Classical spins with Dzyaloshinskii–Moriya and pseudo-dipolar terms on the trillium lattice, with J₁, D₁, J₂ and P₂

The infinite trillium lattice has sites (2,1,−1), (0,0,0), (−1,2,1), (1,−1,2), repeated with periods (4,0,0), (0,4,0) and (0,0,4), with metric R² = x² + y² + z². Each site has a classical unit vector S in three dimensions, and each pair of class 1 has the energy J₁ S·S′ + D₁ n·(S×S′) and each pair of class 2 has the energy J₂ S·S′ + P₂(n·S)(n·S′). For the separation (x, y, z) from S to S′, n is the shortest integer vector along it.

class | R² | example | pairs per site
1 | 6 | (2,1,−1) to (0,0,0) | 3
2 | 14 | (0,0,0) to (3,2,1) | 6

Bound the ground-state energy per site, E₀, for (J₁, D₁, J₂, P₂) = (−5, −3, 3, −1), (3, −5, 2, −2), (−3, −4, 1, 2) and (−3, 6, −2, 1).

Decimal bounds are rounded outwards (lower ones down, upper ones up). Gaps come from the printed bounds.

The Luttinger–Tisza method relaxes |S| = 1 on every site to ⟨|S|²⟩ = 1 on average. The energy is then a quadratic form in Fourier modes, so E₀ ≥ min λ(k), where λ is the lowest eigenvalue of Λ = ½ Σ M e^(ik·r), summed over the separations r from one sublattice to another, with M the matrix of a bond S·MS′. Here k·r = ux + vy + wz, and the sublattices are those of (0,0,0), (1,−1,2), (2,1,−1) and (−1,2,1). The entries of Λ are too long to list.

Symmetric points of the zone, with some exact eigenvalues, are:
k₁ = (0°, 0°, 0°): 4D₁ − J₁ − 2J₂ − 24P₂, −J₁ − 2D₁ − 2J₂ − 6P₂ (×2), 2D₁ − J₁ − 2J₂ − 2P₂ (×3), and six more
k₂ = (45°, 0°, 0°)
k₃ = (45°, 45°, 0°): 2J₂ + 4P₂ − J₁ (×2), and ten more
k₄ = (45°, 45°, 45°): 2D₁ + 8P₂ (×4), and eight more

For (−5, −3, 3, −1), the largest singular value of M is √79 in class 1 and 11 in class 2, so term by term E₀ ≥ −3·√79 − 6·11 ≥ −92.67.
In floating point, λ = −26.5797, −27.1640, −24.2731, −14 at the symmetric points. The least found is −33.0980, at k = (21°, 21°, 0°). A grid of N steps along each reciprocal period misses at most B(2π/N)²/8, where B sums bounds on Λ's second derivatives in those phases. With B = 321/4, the grids N = 8, 64, 8192 (refined only where needed, in interval arithmetic) have the least λ = −33.0518, −33.0978, −33.0980, and so prove E₀ ≥ −39.3, −33.195, −33.0981, in 50 s. The eigenvector there would need |S|² = (0.83, 0.83, 1.17, 1.17) on the sublattices.
Noncoplanar spins, optimized in the 16-site cell with periods (4,0,0), (0,4,4), (0,8,−8) (directions not listed), have energies per site, coupling by coupling, of (−9.8161, −7.5899, 7.4874, −22.3329) and E ≤ −32.2515. So −33.0981 ≤ E₀ ≤ −32.2515. Relative to the size of the upper bound, the gaps were 187% (terms) and 2.6% (Luttinger–Tisza).

For (3, −5, 2, −2), the largest singular value of M is √159 in class 1 and 26 in class 2, so term by term E₀ ≥ −3·√159 − 6·26 ≥ −193.83.
Here λ = −39.1080, −44.0459, −51.9431, −26 at the symmetric points. The least found is −54.5633, at k = (27.4°, 0°, 0°). With B = 168, the grids N = 8, 64, 8192 have the least λ = −53.7482, −54.5466, −54.56326, and so prove E₀ ≥ −66.8, −54.75, −54.5633, in 30 s. The eigenvector there is elliptical, with axis ratio 0.84 on the first sublattice.
Noncoplanar spins, optimized in the 12-site cell with periods (4,0,0), (0,4,0), (0,0,12) (directions not listed), have energies (1.23344, −12.01276, 2.74753, −46.18875) and E ≤ −54.2205. So −54.5633 ≤ E₀ ≤ −54.2205. The gaps were 257% (terms) and 0.63% (Luttinger–Tisza).

For (−3, −4, 1, 2), the largest singular value of M is √105 in class 1 and 29 in class 2, so term by term E₀ ≥ −3·√105 − 6·29 ≥ −204.75.
Here λ = −63, −37.0812, −62.2686, −26.9783 at the symmetric points. The least found is −63, at k₁. With B = 1449/8, the grids N = 8, 64, 8192 each have the least λ = −63, and so prove E₀ ≥ −77.0, −63.22, −63.0001, in 4 s.
Noncoplanar spins with periods (4,0,0), (0,4,0), (0,0,4), pointing along [1,1,1] at (0,0,0); [−1,1,−1] at (3,2,1); [−1,−1,1] at (1,3,2); [1,−1,−1] at (2,1,3), have energies (3, −16, −2, −48) and E = −63. So −63.0001 ≤ E₀ ≤ −63. The gaps were 225% (terms) and 0.00016% (Luttinger–Tisza, all from the grid and rounding).

For (−3, 6, −2, 1), the largest singular value of M is 15 in class 1 and 12 in class 2, so term by term E₀ ≥ −3·15 − 6·12 = −117.
Here λ = −21.5242, −21.9595, −27.5119, −25.0997 at the symmetric points. The least found is −33.7874, at k = (30°, 30°, 30°). With B = 723/8, the grids N = 8, 64, 8192 have the least λ = −32.9993, −33.7750, −33.7874, and so prove E₀ ≥ −40.0, −33.884, −33.7875, in 10 s. The eigenvector there would need |S|² = (1.36, 0.88, 0.88, 0.88) on the sublattices.
Noncoplanar spins, optimized in the 12-site cell with periods (4,0,4), (0,4,4), (4,4,−4) (directions not listed), have energies (−1.2222, −12.9341, −0.1228, −18.2298) and E ≤ −32.5089. So −33.7875 ≤ E₀ ≤ −32.5089. The gaps were 260% (terms) and 3.9% (Luttinger–Tisza).